5 to 16 fermions held together by springs and a Gaussian core

N identical fermions move in the three-dimensional continuum at zero total momentum, with H = Σpᵢ²/2m + Σv(rᵢⱼ) over all pairs and v(r) = r² + 8 exp(−(r/0.5)²). Units are ħ = m = 1. They have two spin states. Bound the bottom E of the spectrum when these hold 4 + 1, 8 + 5 or 11 + 5 particles.

Bounds are rounded outwards (lower ones down, upper ones up), with each boson energy in the summary rounded up. Gaps come from the printed numbers.

Pairs. At zero total momentum H is the sum over pairs of ap² + v with a = 2/N (Hall–Post), so an even pair is above that operator's lowest even level, and an odd pair above its lowest odd one. Even pairs outnumber odd ones by at most Σ(column − row) over the Young diagram whose columns are the spin populations.
Stars. H is also half the sum, over each choice of a central particle, of the others moving independently around it in ap² + v with a = 1/(N − 1) (Lévy-Leblond). They must fill its levels by Pauli's rule. Let Fₙ be the sum of the lowest n states; labels such as 1p count the levels within a partial wave. A spin state with n particles then contributes [(N − n)Fₙ + nFₙ₋₁]/2.
Upper bounds come from determinants of oscillator orbitals, the lowest being exp(−r²/2s), filled in the order x, y, z, xx, xy, xz, yy, …. With Q quanta, their internal kinetic energy is (Q + (3/2)(N − 1))/2s, and their potential energy is a sum of Talmi integrals Iₖ, the means of v in the densities r²ᵏ exp(−r²/2s). As v is convex in r², any tangent α + λr² lies below it, and that solvable problem bounds E from the same side (envelope theory).

N = 4 + 1. At a = 2/5 the even and odd levels are at least 2.633 and 3.418. The diagram gives −5, so on average at least 7.5 of the 10 pairs are odd, and E ≥ 2.5 × 2.633 + 7.5 × 3.418 ≥ 32.21. At a = 1/4 the lowest states are at or above 2.324 (1s) and 2.845 (1p ×3), so E ≥ 0.5 F₄ + 2 F₃ + 2 F₁ = 0.5 × 10.859 + 2 × 8.014 + 2 × 2.324 ≥ 26.10. The determinant has Q = 3 and ⟨H⟩ = 4.5/s + (5/2)I₀ + (15/2)I₁. At s = 0.39, I₀, I₁, … ≈ 2.127, 2.182, so ⟨H⟩ ≈ 11.538 + 21.683 and E ≤ 33.23. The tangent at r = 1.22 has α ≈ 0.1444 and λ ≈ 0.9169, so E ≥ 10α + 9√(10λ) ≥ 28.69.

N = 8 + 5. At a = 2/13 the even and odd levels are at least 2.075 and 2.407. The diagram gives −33, so on average at least 55.5 of the 78 pairs are odd, and E ≥ 22.5 × 2.075 + 55.5 × 2.407 ≥ 180.2. At a = 1/12 the lowest states are at or above 1.832 (1s), 2.016 (1p ×3) and 2.345 (1d ×5), so E ≥ 2.5 F₈ + 4 F₇ + 4 F₅ + 2.5 F₄ = 2.5 × 17.260 + 4 × 14.915 + 4 × 10.225 + 2.5 × 7.880 ≥ 163.4. The determinant has Q = 16 and ⟨H⟩ = 17/s + (473/32)I₀ + (765/16)I₁ − (29/4)I₂ + (319/16)I₃ + (87/32)I₄. At s = 0.273, I₀, I₁, … ≈ 2.227, 1.807, 2.050, 2.501, 3.017, so ⟨H⟩ ≈ 62.3 + 162.5 and E ≤ 224.8. The tangent at r = 1.12 has α ≈ 0.3187 and λ ≈ 0.7881, so E ≥ 78α + 34√(26λ) ≥ 178.7.

N = 11 + 5. At a = 1/8 the even and odd levels are at least 1.985 and 2.257. The diagram gives −60, so at least 90 of the 120 pairs are odd, and E ≥ 30 × 1.985 + 90 × 2.257 ≥ 262.6. At a = 1/15 the lowest states are at or above 1.760 (1s), 1.908 (1p ×3), 2.178 (1d ×5) and 2.538 (1f ×7), so E ≥ 2.5 F₁₁ + 5.5 F₁₀ + 5.5 F₅ + 2.5 F₄ = 2.5 × 23.450 + 5.5 × 20.912 + 5.5 × 9.662 + 2.5 × 7.484 ≥ 245.4. The determinant has Q = 23 and ⟨H⟩ = 22.75/s + (2393/128)I₀ + (9877/128)I₁ − (1959/64)I₂ + (3913/64)I₃ − (2123/128)I₄ + (1305/128)I₅. At s = 0.251, I₀, I₁, … ≈ 2.286, 1.765, 1.926, 2.315, 2.780, 3.269, so ⟨H⟩ ≈ 90.64 + 248.74 and E ≤ 339.4. The tangent at r = 1.11 has α ≈ 0.3433 and λ ≈ 0.7684, so E ≥ 120α + 45.5√(32λ) ≥ 266.8.

Summary. The first bound puts every pair in the even level. The gap is between the best lower bound and the upper one, relative to the trial state's kinetic energy.
N | no Pauli rule | parity | stars | envelope | upper bound | gap
4 + 1 | 26.33 | 32.21 | 26.10 | 28.69 | 33.23 | 8.8% (parity)
8 + 5 | 161.8 | 180.2 | 163.4 | 178.7 | 224.8 | 72% (parity)
11 + 5 | 238.2 | 262.6 | 245.4 | 266.8 | 339.4 | 80% (envelope)
Subtracting the energy of a Gaussian state of as many bosons proves that antisymmetry costs at least 32.21 − 28.16 = 4.05 for N = 5; for the rest it proves nothing.